Sums of squares for a spin-½ chain of period two with XXX, XXZ, YYX, ZX and Z terms

Each cell n ∈ ℤ has two spins ½, with Pauli matrices (Xₙ, Yₙ, Zₙ) and (X′ₙ, Y′ₙ, Z′ₙ), and

H = Σₙ [−X′ₙXₙ₊₁X′ₙ₊₁ − 0.25 XₙX′ₙZₙ₊₁ − 1.5 (YₙY′ₙXₙ₊₁ + Z′ₙ) − Z′ₙXₙ₊₁].

Bound the ground-state energy per cell, e, by writing H as a constant plus squares.

Bounds are rounded outwards (lower ones down, upper ones up), but values after ≈ are rounded to the nearest. Gaps come from the printed numbers.

Term by term, e ≥ −5.25. Anticommuting terms do better, with a term shared among its translates where that helps: (−X′₁X₂X′₂ − 0.25X₁X′₁Z₂ − 1.5Z′₁)² = 3.3125 and (−0.75Y₁Y′₁X₂ − Z′₁X₂ − 0.75Y₂Y′₂X₃)² = 2.125, so e ≥ −√3.3125 − √2.125 ≥ −3.278.

A square A†A has a nonnegative mean, and a Pauli string's lies in [−1, 1]. Write ≃ for equality once summed over translates.
A = 3Z′₁ − 2Z′₁X₂ − 3X′₁X′₂ + 3X′₁X₂X′₂ − 2Y₂Y′₂X₃ has A†A = 35 − 30X₂ + 12X′₁Z₂Z′₂X₃ − 12Z′₁Y₂Y′₂X₃ ≃ 35 − 30X₁ + 12X′₁Z₂Z′₂X₃ − 12Z′₁Y₂Y′₂X₃.
B = 5 − 4Z′₁ − X₁X′₁Z₂ − 2Y₁Y′₁X₂ − 2X′₁X₂X′₂ has B†B = 50 − 40Z′₁ − 10X₁X′₁Z₂ − 20Y₁Y′₁X₂ − 20X′₁X₂X′₂.
C = 11 − 3Z′₁ − 6Z′₁X₂ − 4Y₁Y′₁X₂ − 3X′₁X₂X′₂ − 2Y₂Y′₂X₃ has C†C = 195 − 66Z′₁ + 36X₂ − 132Z′₁X₂ − 88Y₁Y′₁X₂ − 66X′₁X₂X′₂ − 44Y₂Y′₂X₃ − 12X′₁Z₂Z′₂X₃ + 12Z′₁Y₂Y′₂X₃ ≃ 195 + 36X₁ − 66Z′₁ − 132Z′₁X₂ − 132Y₁Y′₁X₂ − 66X′₁X₂X′₂ − 12X′₁Z₂Z′₂X₃ + 12Z′₁Y₂Y′₂X₃.
The summand of H is then ≃ (1/132) A†A + (1/40) B†B + (1/132) C†C − 395/132 − (1/22) X₁, so e ≥ −395/132 − 1/22 = −401/132 ≈ −3.0379.

Matrix-product states of bond dimension χ give e ≤ −2.873 (χ = 2), −2.890 (χ = 4) and −2.891 (χ = 8 to 32). From its unrounded means, the best has ⟨A†A⟩ = 2.0, ⟨B†B⟩ = 3.3 and ⟨C†C⟩ = 6.0. With their weights these contribute 0.015 + 0.083 + 0.045 = 0.143 to its excess of about 0.147 over −401/132, and the leftover strings the rest. The best product state found has −2.500, which puts the correlation energy at about 0.391. Gaps to −2.891 below are fractions of that.

A semidefinite program finds the best squares built from all strings, of limited length, in a window of sites (ordered 1, 1′, 2, …), with leftover terms of H bounded by their size:

most factors | most sites spanned | window | strings | e ≥ | gap | time
1 | 1 | 4 | 13 | −5.25 | 603% | 0.02 s
1 | 1 | 12 | 37 | −5.25 | 603% | 0.03 s
2 | 2 | 4 | 40 | −3.041 | 38% | 0.03 s
2 | 2 | 10 | 112 | −2.953 | 16% | 0.2 s
2 | 3 | 6 | 100 | −2.925 | 8.7% | 0.1 s
3 | 3 | 4 | 112 | −3.007 | 30% | 0.09 s
3 | 3 | 6 | 208 | −2.909 | 4.6% | 0.9 s
2 | 3 | 10 | 184 | −2.911 | 5.1% | 1 s
3 | 4 | 6 | 397 | −2.908 | 4.3% | 5 s

So −2.908 ≤ e ≤ −2.891. The lower bound comes from the row (3, 4, 6), by a separate certificate that is not printed. The row (2, 3, 6) falls from −2.925 to −2.931 when the squares may not use YₙX′ₙ anywhere, −2.931 without YₙY′ₙ, −2.928 without ZₙY′ₙ, −2.928 without Xₙ, −2.928 without X′ₙ, −2.927 without X′ₙXₙ₊₁, −2.927 without Y′ₙXₙ₊₁ and −2.927 without Z′ₙXₙ₊₁. Other strings, which it uses no more than these, were not tested.

uncertified mean | best row's optimum | trial state
X′ₙXₙ₊₁X′ₙ₊₁ | 0.256 | 0.216
XₙX′ₙZₙ₊₁ | 0.002 | −0.016
YₙY′ₙXₙ₊₁ | 0.349 | 0.353
Z′ₙXₙ₊₁ | 0.813 | 0.820
Z′ₙ | 0.877 | 0.886
Xₙ | 0.930 | 0.926
X′ₙZₙ₊₁Z′ₙ₊₁Xₙ₊₂ | −0.104 | −0.112
Z′ₙYₙ₊₁Y′ₙ₊₁Xₙ₊₂ | 0.324 | 0.328